Weighted clusters for the spin-1/2 XXZ model on the Shastry–Sutherland lattice, J = (1, 0.6), Δ = 3

Spins 1/2 sit on the infinite Shastry–Sutherland lattice (a square lattice with orthogonal diagonal dimers, equivalent to the tiling 3².4.3.4). Its 2D cell has four sites (A1 to A4), and A2(−1,0) is A2 shifted by (−1,0) cells. Each cell's ten bonds form two symmetry classes:
class 1, J₁ = 1: A1–A2, A1–A2(−1,0), A1–A3, A1–A3(0,1), A2–A4, A2–A4(0,1), A3–A4, A3–A4(−1,0) (making a connected net)
class 2, J₂ = 0.6: A1–A4(−1,1), A2–A3 (making dimers)
H = Σ J (SˣᵢSˣⱼ + SʸᵢSʸⱼ + Δ SᶻᵢSᶻⱼ) counts each bond once, with Δ = 3 and ħ = 1. Bound the ground-state energy per site, e.

Bounds are rounded outwards (lower ones down, upper ones up). Gaps and percentages come from the printed numbers.

Let t₁, t₂ be the means of ⟨SˣSˣ + SʸSʸ⟩ over each class and z₁, z₂ those of ⟨SᶻSᶻ⟩ over each class. Then e = 2t₁ + 0.3 t₂ + 6z₁ + 0.9 z₂. One bond splits by its total Sᶻ, with levels −1.25, −0.25, 0.75 in class 1; −0.75, −0.15, 0.45 in class 2. Term by term, e ≥ −2 × 1.25 − (1/2) × 0.75 = −2.8750.

Any state bounds e from above. These repeat a unit along the given cell vectors, perhaps with commuting or disjoint gates on top, so that interval arithmetic can evaluate them on the infinite lattice.
optimized unit | repeated by | e ≤
four unentangled spins | (1,0) (0,1) | −1.275 + 10⁻⁶
four spins with 10 commuting gates exp(−iθSᶻSᶻ), one a bond, in local axes | (1,0) (0,1) | −1.3393
one 16-site cluster | (2,0) (0,2) | −1.3253
one 16-site cluster joined by three 4-site gates | (2,0) (0,2) | −1.3414

For Anderson's cluster bound, spread one cell's total couplings, 8 for t₁, 1.2 for t₂, 24 for z₁ and 3.6 for z₂, over the matching terms in a cluster, to make an operator W. Averaged over its symmetry copies, ⟨W⟩ = 4e in the ground state, so e ≥ λ/4 for its lowest eigenvalue λ. The weights can be tuned, and other terms added with weights that cancel over equivalent places, since neither changes that average. These are six of 50 clusters tried with tuned weights, each the best trade-off of bound and simplicity in its size range, except V, picked as a weaker contrast:
I, A1 with four of its five neighbours: A1, A2, A3, A2(−1,0), A3(0,1)
II, A1 with its five neighbours and one further site: A1, A4(−1,1), A2, A3, A4, A2(−1,0), A3(0,1)
III, a class-2 bond with its six neighbours: A1, A4(−1,1), A2(−1,0), A3(0,1), A2, A3, A2(−1,1), A3(−1,1)
IV, a class-1 square with its eight neighbours: A1, A2, A4(0,1), A3(0,1), A3, A1(1,0), A2(0,1), A4(−1,1), A4, A1(0,1), A2(−1,0), A3(1,1)
V, a triangle with seven of its eight neighbours and two further sites: A1, A2, A3, A4(−1,1), A2(−1,0), A3(0,1), A4(−1,0), A4(0,1), A1(1,0), A1(0,−1), A2(−1,−1), A3(1,1)
VI, a class-2 bond with its six neighbours and six further sites: A1, A4(−1,1), A2(−1,0), A3(0,1), A2(0,1), A3(−1,0), A2, A3, A2(−1,1), A3(−1,1), A1(−1,0), A1(0,1), A4(−1,0), A4(0,1)

The table has certified lower bounds on e, with the number of free weights in brackets. The gap is from a row's best bound to the best trial state's energy, relative to that energy's magnitude, 1.3414.
cluster | sites | bonds by class | equal weights | tuned weights | added pair terms | added four-site terms | gap | seconds
I | 5 | 4+1 | −1.3885 | −1.3880 (2) | none free | none free | 3.5% | 0.1
II | 7 | 8+2 | −1.4347 | −1.3547 (8) | −1.3520 (10) | −1.3517 (18) | 0.77% | 0.4
III | 8 | 8+3 | −1.3860 | −1.3490 (4) | none free | none free | 0.57% | 0.6
IV | 12 | 16+4 | −1.3991 | −1.3442 (6) | −1.3432 (14) | not run | 0.13% | 2
V | 12 | 16+4 | −1.4091 | −1.3510 (18) | −1.3445 (42) | not run | 0.23% | 22
VI | 14 | 20+5 | −1.3787 | −1.3438 (12) | −1.3429 (28) | not run | 0.11% | 28
On VI, tuned weights close 94% of the gap from −1.3787 and added pair terms 2.4%.

Number the sites of III from 1 to 8. Each row's terms share its weight evenly.
for | terms | equal weight | mean in a ground state of that W | tuned weight
t₁ | 1–3, 1–4, 2–3, 2–4 | 4 | −0.085 | 5.8
t₁ | 1–5, 1–6, 2–7, 2–8 | 4 | −0.128 | 2.2
t₂ | 1–2 | 0.4 | 0.013 | 0.8
t₂ | 5–6, 7–8 | 0.8 | 0.017 | 0.4
z₁ | 1–3, 1–4, 2–3, 2–4 | 12 | −0.226 | 0.6
z₁ | 1–5, 1–6, 2–7, 2–8 | 12 | −0.234 | 23.4
z₂ | 1–2 | 1.2 | 0.203 | −6.5
z₂ | 5–6, 7–8 | 2.4 | 0.233 | 10.1
Equal weights let t₁ be −0.128 on 1–5 but −0.085 on the equivalent 1–3. Tuning gives these two terms the weights 0.55 and 1.5, and both means become −0.080 in a mixture of the tuned W's lowest states. For total Sᶻ = 0, 1, 2, 3, 4, W's lowest levels are −5.3955, −5.3561, −5.3968, 1.3500, 6.9000. With these rounded weights, interval Cholesky factorization proves W ≥ −5.3968, so e ≥ −1.3492. The table's −1.3490 comes from a separate certificate, with the weights tuned to seven decimals.

The best lower bound is the table's entry for VI with added pair terms, whose certificate isn't printed. So −1.3429 ≤ e ≤ −1.3414. Diagonalizing 16 sites with periods (2,0) (0,2) gives an uncertified −1.3423.

Retuning cluster IV, without added terms, at other values of Δ gives these bounds, beside its uncertified means:
Δ | e ≥ | t₁ | t₂ | z₁ | z₂
0 | −0.5009 | −0.28 | 0.22 | −0.06 | 0.01
1 | −0.6566 | −0.24 | 0.14 | −0.12 | 0.07
2 | −0.9575 | −0.12 | 0.04 | −0.21 | 0.20
4 | −1.7517 | −0.05 | 0.004 | −0.24 | 0.24
5 | −2.1664 | −0.04 | 0.002 | −0.24 | 0.24
7 | −3.0046 | −0.03 | 0.001 | −0.25 | 0.25
Used as a trial state at another Δ, the original ground state has energy e + (2z₁ + 0.3 z₂)(Δ − 3), which can't be below that row's bound. Since e ≤ −1.3414, Δ = 4 gives 2z₁ + 0.3 z₂ ≥ (−1.7517 + 1.3414)/1 ≥ −0.411 and Δ = 2 gives 2z₁ + 0.3 z₂ ≤ (−0.9575 + 1.3414)/(−1) ≤ −0.383.